The lowest π level of NC¹²⁺ at R = 0.51, by local energies

In atomic units and in the 3D continuum, one electron has h = −∇²/2 − 7/r₁ − 6/r₂, with the two centres fixed 0.51 apart. Bound its lowest energy E with angular momentum 1 about the axis.

Final and intermediate bounds are rounded outwards (lower ones down, upper ones up), with their coefficients and those of P rounded in the safe direction. Gaps come from the printed bounds.

1. The united atom. Giving the centres 7/13 and 6/13 of the kinetic energy makes h an average of two atoms of charge 13, whose lowest level here has n = 2: E ≥ −13²/8 = −21.125.

2. Separation. Put ξ = (r₁ + r₂)/0.51, η = (r₂ − r₁)/0.51, x = (1 − η)/2 and ψ = ρe^(iφ)·(ξ + c)^σ·e^(βη − pξ)P(x), with σ = 6.63/(2p) − 2. Then hψ/ψ + 2p²/0.51² = (GP/P − f)/(2r₁r₂), where y = 1/(ξ + c),
f = σ[2pc + σ + 3 − 2(p(c² − 1) + c(σ + 1))y + (σ − 1)(c² − 1)y²] and GP = x(1 − x)(4(p² − β²)P + 4βP′ − P″) + (1 − 2x)((4β − 0.51)P − 2P′).
By Barta's inequality, P > 0 and GP ≥ P·max f prove that h, at angular momentum 1, is at least −2p²/R², with R the distance between the centres. P comes from the power series, and a polynomial is nonnegative on [0, 1] if its coefficients' running sums are. Here ρ and φ are cylindrical coordinates.
At p = 1.49, σ = 6.63/2.98 − 2 ≈ 0.22483, and c = 0.7 gives f ≤ 1.195 − 0.043y + 0.089y² ≤ 1.201 for 0 < y ≤ 1/1.7.
With β = 0.3, P = 1 − 0.26x + 0.98x² has GP − 1.201P = 0.009 + 0.04126x + 1.586316x² + 6.860896x³ − 8.349992x⁴, with running sums 0.009, 0.05026, 1.636576, 8.497472, 0.14748.
So E ≥ −2·1.49²/0.51² ≥ −17.0712.
At p = 1.442, σ = 6.63/2.884 − 2 ≈ 0.29889, and c = 0.68 gives f ≤ 1.5722 − 0.0645y + 0.1127y² ≤ 1.5738 for 0 < y ≤ 1/1.68.
With β = 0.3, P = 1 − 0.442x + 0.778x² − 0.115x³ + 0.219x⁴ has GP − 1.5738P = 0.0002 + 0.0016956x + 0.005312048x² + 0.00489332x³ + 0.456339592x⁴ + 1.304370304x⁵ − 1.742682864x⁶, with running sums 0.0002, 0.0018956, 0.007207648, 0.012100968, 0.46844056, 1.772810864, 0.030128.
So E ≥ −2·1.442²/0.51² ≥ −15.9890.
At p = 1.4379, σ = 6.63/2.8758 − 2 ≈ 0.30545, and c = 0.679 gives f ≤ 1.60607 − 0.06807y + 0.11434y² ≤ 1.60609 for 0 < y ≤ 1/1.679.
With β = 0.3, P = 1 − 0.459x + 0.76x² − 0.136x³ + 0.198x⁴ − 0.004x⁵ + 0.03x⁶ has GP − 1.60609P = 0.00191 + 0.00391095x + 0.00297239124x² − 0.00324670484x³ + 0.02273200656x⁴ − 0.02196027624x⁵ + 0.24017172072x⁶ + 0.01154767176x⁷ − 0.2373067692x⁸, with running sums 0.00191, 0.00582095, 0.00879334124, 0.0055466364, 0.02827864296, 0.00631836672, 0.24649008744, 0.2580377592, 0.02073099.
So E ≥ −2·1.4379²/0.51² ≥ −15.8982.

3. A trial state. Take ρe^(iφ)·e^(−1.33ξ)Y with Y = 1 + 0.1η + 0.2η² + 0.07η³. The volume element is (ξ² − η²)dξ dη. So for charges Z₁ and Z₂ and a decay rate w in ξ, ⟨h⟩ = 2⟨w²(ξ² − 1) + (1 − η²)Y′²/Y² − R(Z₁ + Z₂)ξ − R(Z₁ − Z₂)η⟩/(R²⟨ξ² − η²⟩), with separate averages over ξ and η. The prefactor is harmonic, so it only changes the weights. The weight (ξ² − 1)e^(−2.66ξ) on ξ > 1 gives ⟨ξ⟩ = 45139/24339 and ⟨ξ²⟩ ≈ 3.788865. Also
Y² = 1 + 0.2η + 0.41η² + 0.18η³ + 0.054η⁴ + 0.028η⁵ + 0.0049η⁶ and (1 − η²)Y′² = 0.01 + 0.08η + 0.192η² + 0.088η³ − 0.1579η⁴ − 0.168η⁵ − 0.0441η⁶.
The weight (1 − η²)Y² has mean about 0.7245746 on |η| < 1, and gives ⟨η⟩ ≈ 0.05222550, ⟨η²⟩ ≈ 0.2188528 and ⟨(1 − η²)Y′²/Y²⟩ ≈ 0.03014708. So
⟨h⟩ ≈ 2(1.33²·2.788865 + 0.03014708 − 6.63·1.854596 − 0.51·0.05222550)/(0.51²(3.788865 − 0.2188528)), and ⟨h⟩ ≤ −15.8508.

Result: −15.8982 ≤ E ≤ −15.8508. Relative to the trial state's total binding, 15.8508, the gaps are 33.3% (united atom), 7.7% (P of degree 2), 0.87% (P of degree 4) and 0.30% (P of degree 6). Numerical separation gives −15.8573 (uncertified), 0.0409 above the lower bound and 0.0065 below the upper. At p = 1.4379, the best functions of ξ and η would have max f ≈ 1.598228 and min GP/P ≈ 1.617193 (uncertified), where the proof has 1.60609 for both.
With the centres' own energy 42/0.51, the total lies between 66.4547 and 66.5022, at least 72.5797 above the separated limit −49/8.

Second case. One electron has h = −∇²/2 − 7/r₁ − 6/r₂, with the two centres fixed 1 apart.

1. The united atom. As in the last case.

2. Separation. Put ξ = (r₁ + r₂), η = (r₂ − r₁), x = (1 − η)/2 and ψ = ρe^(iφ)·(ξ + c)^σ·e^(βη − pξ)P(x), with σ = 13/(2p) − 2. Then hψ/ψ + 2p²/1² = (GP/P − f)/(2r₁r₂), where y = 1/(ξ + c),
f = σ[2pc + σ + 3 − 2(p(c² − 1) + c(σ + 1))y + (σ − 1)(c² − 1)y²] and GP = x(1 − x)(4(p² − β²)P + 4βP′ − P″) + (1 − 2x)((4β − 1)P − 2P′).
At p = 2.61, σ = 13/5.22 − 2 ≈ 0.49042, and c = 0.765 gives f ≤ 3.671 − 0.056y + 0.104y² ≤ 3.673 for 0 < y ≤ 1/1.765.
With β = 0.7, P = 1 − 0.94x + 2.84x² − 0.34x³ + 3.05x⁴ has GP − 3.673P = 0.007 + 0.01702x + 0.021184x² + 0.122972x³ + 37.510238x⁴ + 40.587676x⁵ − 77.12962x⁶, with running sums 0.007, 0.02402, 0.045204, 0.168176, 37.678414, 78.26609, 1.13647.
So E ≥ −2·2.61²/1² ≥ −13.625.
At p = 2.52, σ = 13/5.04 − 2 ≈ 0.57937, and c = 0.74 gives f ≤ 4.235 − 0.033y + 0.111y² ≤ 4.253 for 0 < y ≤ 1/1.74.
With β = 1, P = 1 − 0.63x + 1.85x² + 0.2x³ + 1.64x⁴ + 1.04x⁵ + 1.33x⁶ has GP − 4.253P = 0.007 + 0.05099x − 0.002658x² + 0.125368x³ − 0.00756x⁴ − 0.024816x⁵ + 62.19255x⁶ − 33.693536x⁷ − 28.464128x⁸, with running sums 0.007, 0.05799, 0.055332, 0.1807, 0.17314, 0.148324, 62.340874, 28.647338, 0.18321.
So E ≥ −2·2.52²/1² ≥ −12.701.

3. A trial state. Take ρe^(iφ)·e^(−2.2ξ)Y with Y = 1 + 0.4η + 0.9η² + 0.2η³. The weight (ξ² − 1)e^(−4.4ξ) on ξ > 1 gives ⟨ξ⟩ = 889/594 and ⟨ξ²⟩ = 7712/3267. Also
Y² = 1 + 0.8η + 1.96η² + 1.12η³ + 0.97η⁴ + 0.36η⁵ + 0.04η⁶ and (1 − η²)Y′² = 0.16 + 1.44η + 3.56η² + 0.72η³ − 3.36η⁴ − 2.16η⁵ − 0.36η⁶.
The weight (1 − η²)Y² has mean 15509/15750 on |η| < 1, and gives ⟨η⟩ = 2868/15509, ⟨η²⟩ ≈ 0.281238 and ⟨(1 − η²)Y′²/Y²⟩ = 5952/15509. So
⟨h⟩ ≈ 2(2.2²·1.36058 + 0.383777 − 13·1.49663 − 0.184925)/(1²(2.36058 − 0.281238)), and ⟨h⟩ ≤ −12.188.

Result: −12.701 ≤ E ≤ −12.188. Relative to the trial state's total binding, 12.188, the gaps are 73.3% (united atom), 11.8% (P of degree 4) and 4.2% (P of degree 6). Numerical separation gives −12.194 (uncertified). At p = 2.52, the best functions of ξ and η would have max f ≈ 4.2430 and min GP/P ≈ 4.7598 (uncertified), where the proof has 4.253 for both.
With the centres' own energy 42, the total lies between 29.299 and 29.812, at least 35.424 above the separated limit −49/8.